Second-order bounds on the π population of C1 in pyrazolo[1,5-a]pyrimidine

Pyrazolo[1,5-a]pyrimidine, C₆H₅N₃, has the SMILES c1cnc2ccnn2c1, whose order numbers its heavy atoms. It is held planar, with these (y, z) in Å: C1 (−0.67, −1.97), C2 (0.76, −1.93), N3 (1.46, −0.82), C4 (0.78, 0.34), C5 (1.16, 1.68), C6 (−0.04, 2.40), N7 (−1.14, 1.62), N8 (−0.63, 0.37), C9 (−1.36, −0.78). Hydrogens lie on the outer bisectors, with C–H = 1.09 Å. Ĥ is the Coulomb Hamiltonian of 8 of its 10 valence π electrons (54 electrons in all are frozen) in 8 orbitals: π₂² π₃² π₄² π₅² of Hartree–Fock (RHF) in 6-31G, and the 4 virtual π combinations closest to the STO-3G space. Its rounded integrals define a finite-basis problem, not the continuum one. Energies are in Eh, with totals counted from E(RHF) = −393.234 Eh. The Fock levels are π₂ −0.515 (32% on N3), π₃ −0.457 (25% on C9), π₄ −0.357 (24% on C6), π₅ −0.308 (34% on C5), π₆ 0.149 (31% on C9), π₇ 0.187 (25% on C4), π₈ 0.319 (34% on C6) and π₉ 0.396 (21% on C4). Percentages are uncertified weights of orbitals on atoms and, below, of vectors in excitations i → a of the RHF determinant (only the largest are listed).

ψ is the lowest of 1764 ¹A′ states (in Cs), and A is the π population of C1, the number of electrons in its atomic orbital. Operators are projected on these states. Atomic orbitals are the valence STO-3G functions, projected on all valence π orbitals, inactive ones included, and Löwdin-orthogonalized. Enclose ⟨A⟩ in ψ with a width quadratic in the error of the trial states φ: the normalized Møller–Plesset wavefunctions through a given order. A sharp floor under the second level may be used. Bounds are rounded outwards. Widths are taken from the printed bounds; other table entries, intermediate steps and diagnostics use unrounded values.

As exceptions, shares of the width and ratios quoted in the text come from the printed numbers. The bound s on the sine of φ's angle to ψ is rounded up.

The one-electron matrix of A has the rounded eigenvalues 0 (×7), 0.973, and the frozen electrons add 0.054. Filling the unrounded ones from either end with 4 pairs gives A₋ = 0.05 ≤ A ≤ A₊ = 2. The second ¹A′ level (32% π₅ → π₇), rounded down, is β = 0.137. A verified Cholesky factorization of Ĥ − β plus a rank-one term proves that only ψ lies below it (this step needs the whole matrix, and is not timed below). Let E and a be the means in φ, r = (Ĥ − E)φ, σ = ‖r‖ and f = (A − a)φ. By Temple and Eckart, the sine of φ's angle to ψ is at most s = σ/√(σ² + (β − E)²).

For x ⊥ φ, subtracting [Ĥ, |x⟩⟨φ| − |φ⟩⟨x|] from A leaves ⟨A⟩ unchanged since ψ is an eigenstate (the hypervirial theorem). In φ, the mean becomes a′ = a − 2⟨r, x⟩ and the spread ρ = ‖f − Kx‖, where K is Ĥ − E projected off φ. Splitting ψ along and across φ then puts ⟨A⟩ between a′ ∓ 2sρ + s²(A∓ − a′ ∓ 2σ‖x‖), and solving Kx ≈ f removes the term linear in s.

Order 6 has E = −0.0898 and σ = 0.007284, so s = 0.007284/√(0.007284² + 0.2268²) ≈ 0.0321. It has a = 1.06990, ‖f‖ = 0.5927 and ⟨r, f⟩ = 4.15×10⁻⁵. On f, K has mean 0.49754 and root mean square 0.51250, so the best multiple is x = (0.49754/0.51250²) f = 1.89 f, with ρ = 0.5927×√(1 − (0.49754/0.51250)²) ≈ 0.142. With x minimizing ρ among m vectors f, Kf, …:
m | ms | ρ | ‖x‖ | a′ | 2sρ | lower | upper
0 | – | 0.593 | 0 | 1.06990 | 0.0380 | 1.030 | 1.109
1 | 7 | 0.142 | 1.12 | 1.06974 | 0.00913 | 1.059 | 1.080
2 | 20 | 0.0586 | 1.25 | 1.06962 | 0.00376 | 1.0647 | 1.0744
4 | 36 | 0.0192 | 1.29 | 1.06952 | 0.00123 | 1.0672 | 1.0718
8 | 54 | 0.00328 | 1.31 | 1.06944 | 0.000211 | 1.0681 | 1.0707
16 | 78 | 5.13×10⁻⁵ | 1.31 | 1.06942 | 3.29×10⁻⁶ | 1.0683 | 1.0705

At m = 16 the bounds are 1.06942 − 3.29×10⁻⁶ − 0.00103×(1.019 + 0.019) and 1.06942 + 3.29×10⁻⁶ + 0.00103×(0.931 + 0.019). The two terms in ρ are then 0.30% of the width, against 96% at m = 0. The last x is 23% π₄ → π₇, 12% π₅ → π₇ and 8.5% π₃ → π₇, and its largest contributions to a′ − a are 0.00033 (π₄ → π₇), −0.00011 (π₅ → π₇) and −8.2×10⁻⁵ (π₄ → π₈).

Diagonalization gives 1.06942, from which these errors are counted. Each row uses the first m within 15% of its best width (before clipping to A's range), and the last column divides its width by 0.0278, the distance from RHF's 1.0972 to the uncertified true 1.0694 (A₋ or A₊ marks a bound no better than that):
φ | dimension | σ | s | error of a | of the last a′ | width at m = 0 | m used | lower | upper | relative width
RHF | 1 | 0.266 | 0.890 | 0.028 | −0.011 | 1.9 | 2 | A₋ | A₊ | 70
order 1 | 153 | 0.113 | 0.477 | 0.025 | −0.0024 | 1.8 | 4 | 0.72 | 1.40 | 24
order 2 | 1195 | 0.0616 | 0.269 | 0.014 | −0.00044 | 0.81 | 8 | 0.98 | 1.16 | 6.5
order 3 | 1747 | 0.0358 | 0.157 | 0.0064 | −2.9×10⁻⁵ | 0.43 | 8 | 1.040 | 1.097 | 2.1
order 4 | 1764 | 0.0211 | 0.0929 | 0.0028 | 1.9×10⁻⁵ | 0.25 | 8 | 1.059 | 1.079 | 0.72
order 6 | 1764 | 0.00728 | 0.0321 | 0.00048 | 4.0×10⁻⁶ | 0.079 | 16 | 1.0683 | 1.0705 | 0.079
order 8 | 1764 | 0.00235 | 0.0104 | 7.7×10⁻⁵ | 3.2×10⁻⁷ | 0.025 | 16 | 1.06930 | 1.06953 | 0.0083

From order 1 to order 8, s falls 46-fold, the plain width 72-fold and the corrected one 3000-fold. The RHF value, 1.097162, is first excluded by order 3, and order 8 proves that correlation in this space lowers ⟨A⟩ by 0.02763 to 0.02787. Of the uncertified shift, −0.0278, changes of occupation (chiefly π₂ −0.049, π₄ −0.069, π₅ −0.081, π₆ +0.089 and π₇ +0.080) supply −0.0052. The other −0.0226 is off-diagonal, A_pq times the density matrix, with its largest terms from π₄–π₇ (2×0.195×(−0.0322) ≈ −0.013), π₅–π₇ (2×0.128×0.0342 ≈ 0.0088) and π₅–π₆ (2×0.0473×(−0.0543) ≈ −0.0051).